Handy–Bessis bounds for the double well 0.25x⁶ + 0.5x⁴ − 0.5x²

A particle on the whole line has H = ½p² + V, with V = 0.25x⁶ + 0.5x⁴ − 0.5x² and ħ = m = 1. V has local minima of −0.104 at x ≈ ±0.622; a local maximum of 0 at x = 0. Bound the lowest level, E₀.

Bounds, including derived ones, are rounded outwards (lower ones down, upper ones up). Widths come from the printed numbers.

The lowest state has no node, so μₜ = ∫xᵗψ dx are the moments of a positive measure. For a test function h, (H − E)h = R with
  R = −0.5h″ + (0.25x⁶ + 0.5x⁴ − 0.5x² − E)h.
At E = E₀, ∫Rψ dx = 0. Taking h = xᵗ for even t gives
  0.25μₜ₊₆ + 0.5μₜ₊₄ − 0.5μₜ₊₂ − Eμₜ − 0.5t(t − 1)μₜ₋₂ = 0
With μ₀ = 1, in terms of E, μ₂ and μ₄,
  μ₆ = 4E + 2μ₂ − 2μ₄
  μ₈ = 4 − 8E − 4μ₂ + 4Eμ₂ + 6μ₄
  μ₁₀ = −8 + 24E + 36μ₂ − 8Eμ₂ − 16μ₄ + 4Eμ₄
  μ₁₂ = 24 − 64E + 16E² − 80μ₂ + 32Eμ₂ + 104μ₄ − 16Eμ₄
  μ₁₄ = −64 + 640E − 64E² + 456μ₂ − 96Eμ₂ + 16E²μ₂ − 464μ₄ + 64Eμ₄

Their Hankel matrix must be positive. For instance,
  μ₂μ₆ − μ₄² = 4Eμ₂ + 2μ₂² − 2μ₂μ₄ − μ₄² ≥ 0
  μ₄μ₈ − μ₆² = −16E² − 16Eμ₂ + 4μ₄ + 8Eμ₄ − 4μ₂² + 4μ₂μ₄ + 4Eμ₂μ₄ + 2μ₄² ≥ 0
Where that fails, some h has R > 0, which the integral above forbids at E₀. At E = 0.2,
  h = x⁴ − 10x² + 27
  h″ = 12x² − 20
  R = 0.25x¹⁰ − 2x⁸ + 1.25x⁶ + 18.3x⁴ − 17.5x² + 4.6
R is positive, with minimum 0.45 at x ≈ ±0.690. As h > 0 too, the local energy E + R/h exceeds E, and E₀ > 0.2 (Barta).
At E = 0.7,
  h = x⁶ − 20x⁴ + 120x² − 180
  h″ = 30x⁴ − 240x² + 240
  R = 0.25x¹² − 4.5x¹⁰ + 19.5x⁸ + 24.3x⁶ − 151x⁴ + 126x² + 6
R is positive, with minimum 4.6 at x ≈ ±1.23. Here h changes sign at x ≈ ±1.50. Kept only where h < 0, so that hR < 0, the test function is a trial state of energy below E, so E₀ < 0.7.
The table has the best bounds found as more moments are used, each with an exactly checked h. Diagonalization guides the search for E. The interval's width is relative to the first excitation energy, E₁ − E₀ ≈ 1.45.

moments up to | largest parity block | E₀ | width | seconds
x⁶ | 2 | ≥ −0.11 | — | 0.02
x⁸ | 3 | ≥ −0.11 | — | 0.03
x¹⁰ | 3 | ≥ 0.29 | — | 0.03
x¹² | 4 | [0.34, 0.64] | 0.21 | 0.03
x¹⁴ | 4 | [0.34, 0.497] | 0.11 | 0.02
x¹⁶ | 5 | [0.454, 0.497] | 0.030 | 0.02
x²⁰ | 6 | [0.455, 0.4652] | 0.0070 | 0.03
x²⁴ | 7 | [0.46295, 0.4639] | 6.6×10⁻⁴ | 0.03
x²⁸ | 8 | [0.463294, 0.46341] | 8.0×10⁻⁵ | 0.04
x³² | 9 | [0.463296, 0.4633168] | 1.4×10⁻⁵ | 0.05
x⁴⁰ | 11 | [0.46331249, 0.46331272] | 1.6×10⁻⁷ | 0.08

Any positive factor may multiply both the measure and the test function, which changes the recursion. With moments up to x¹⁴, and factors scaled to the diagonalized state's size:

factor | E₀ | width
exp(−0.3x²) | [0.434, 0.484] | 0.034
exp(−0.8x²) | [0.4587, 0.506] | 0.033
exp(−2x²) | [0.451, 0.503] | 0.036
exp(−0.2x⁴) | ≤ 0.63 | —
exp(−0.4x⁴) | ≤ 0.470 | —
exp(−x⁴) | ≤ 0.57 | —

With the factor exp(−0.8x²),
  R = −0.5h″ + 1.6xh′ + (0.25x⁶ + 0.5x⁴ − 1.78x² + 0.8 − E)h
  0.25μₜ₊₆ + 0.5μₜ₊₄ − 1.78μₜ₊₂ + [0.8(2t + 1) − E]μₜ − 0.5t(t − 1)μₜ₋₂ = 0
At E = 0.457,
  h = x⁸ − 4.3x⁶ − 6x⁴ + 23x² + 67.7
  h′ = 8x⁷ − 25.8x⁵ − 24x³ + 46x
  h″ = 56x⁶ − 129x⁴ − 72x² + 46
  R = 0.25x¹⁴ − 0.575x¹² − 5.43x¹⁰ + 23.547x⁸ − 31.6499x⁶ + 16.952x⁴ − 3.017x² + 0.2211
R is positive, with minimum 0.052 at x ≈ ±0.362. Also h > 0, so E₀ > 0.457.
At E = 0.472,
  h = x¹⁰ − 14x⁸ + 50x⁶ + 60x⁴ − 220x² − 670
  h′ = 10x⁹ − 112x⁷ + 300x⁵ + 240x³ − 440x
  h″ = 90x⁸ − 784x⁶ + 1500x⁴ + 720x² − 440
  R = 0.25x¹⁶ − 3x¹⁴ + 3.72x¹² + 81.248x¹⁰ − 342.792x⁸ + 504.1x⁶ − 289.72x⁴ + 56.44x² + 0.24
R is positive, with minimum 0.19 at x ≈ ±0.712. Here h changes sign at x ≈ ±1.97, so E₀ < 0.472.

moments up to | E₀ with this factor | width | seconds
x⁶ | ≥ −0.24 | — | 0.02
x⁸ | [0.29, 1.03] | 0.51 | 0.03
x¹⁰ | [0.29, 0.52] | 0.16 | 0.03
x¹² | [0.38, 0.506] | 0.087 | 0.03
x¹⁴ | [0.4587, 0.506] | 0.033 | 0.03
x¹⁶ | [0.4587, 0.470] | 0.0078 | 0.03
x²⁰ | [0.46294, 0.4642] | 8.7×10⁻⁴ | 0.04
x²⁴ | [0.46315, 0.463332] | 1.3×10⁻⁴ | 0.05
x²⁸ | [0.4633095, 0.463331] | 1.5×10⁻⁵ | 0.06
x³² | [0.4633109, 0.4633132] | 1.6×10⁻⁶ | 0.08
x⁴⁰ | [0.46331251, 0.46331254] | 2.1×10⁻⁸ | 0.1

Perturbation theory about the oscillator 1.28x², whose lowest state is exp(−0.8x²), multiplies that state by 1 + h₁ + h₂ + …, with
  h₁ = (72579x² − 34200x⁴ − 6400x⁶)/245760
  h₂ = (52344584955x² + 34940726964x⁴ − 3349070400x⁶ + 5541715200x⁸ + 2119680000x¹⁰ + 163840000x¹²)/483183820800
Its partial sums, of the terms as rounded, compare with the best bounds on E₀ as follows.

order | energy term | sum | (sum − nearer bound)/(E₁ − E₀)
0 and 1 | 41343/81920 ≈ 0.5047 | 0.5047 | 0.029
2 | ≈ −0.1083 | 0.3964 | −0.046
3 | ≈ 0.4512 | 0.8476 | 0.27
4 | ≈ −3.7936 | −2.9460 | −2.4
5 | ≈ 47.6282 | 44.6822 | 30

Let E* be the lowest level for odd states. With test functions x exp(−0.8x²) h,
  R = −0.5h″ + (1.6x − x⁻¹)h′ + (0.25x⁶ + 0.5x⁴ − 1.78x² + 2.4 − E)h
  0.25μₜ₊₆ + 0.5μₜ₊₄ − 1.78μₜ₊₂ + [0.8(2t + 3) − E]μₜ − 0.5t(t + 1)μₜ₋₂ = 0
  μ₆ = −9.6 + 4E + 7.12μ₂ − 2μ₄
  μ₈ = 31.2 − 8E − 36.64μ₂ + 4Eμ₂ + 11.12μ₄
  μ₁₀ = (−81720 + 27800E + 102484μ₂ − 5000Eμ₂ − 44800μ₄ + 2500Eμ₄)/625
At E = 1.87,
  h = x⁸ − 2x⁶ − 20x⁴ + 26x² + 148
  h′ = 8x⁷ − 12x⁵ − 80x³ + 52x
  h″ = 56x⁶ − 60x⁴ − 240x² + 52
  R = 0.25x¹⁴ − 7.78x¹⁰ + 13.39x⁸ + 29.34x⁶ − 68.88x⁴ + 33.54x² + 0.44
R is positive, with minimum 0.30 at x ≈ ±0.998. Also h > 0, so E* > 1.87.
At E = 2.03,
  h = x⁸ − 40x⁶ + 600x⁴ − 500x² − 3300
  h′ = 8x⁷ − 240x⁵ + 2400x³ − 1000x
  h″ = 56x⁶ − 1200x⁴ + 7200x² − 1000
  R = 0.25x¹⁴ − 9.5x¹² + 128.22x¹⁰ + 259.37x⁸ − 2577.8x⁶ + 4142x⁴ − 1911x² + 279
R is positive, with minimum 10 at x ≈ ±0.568. Here h changes sign at x ≈ ±1.78, so E* < 2.03.
Moments up to x⁴⁰ put E* in [1.91366855, 1.91366865], and E* − E₀ in [1.45035601, 1.45035614].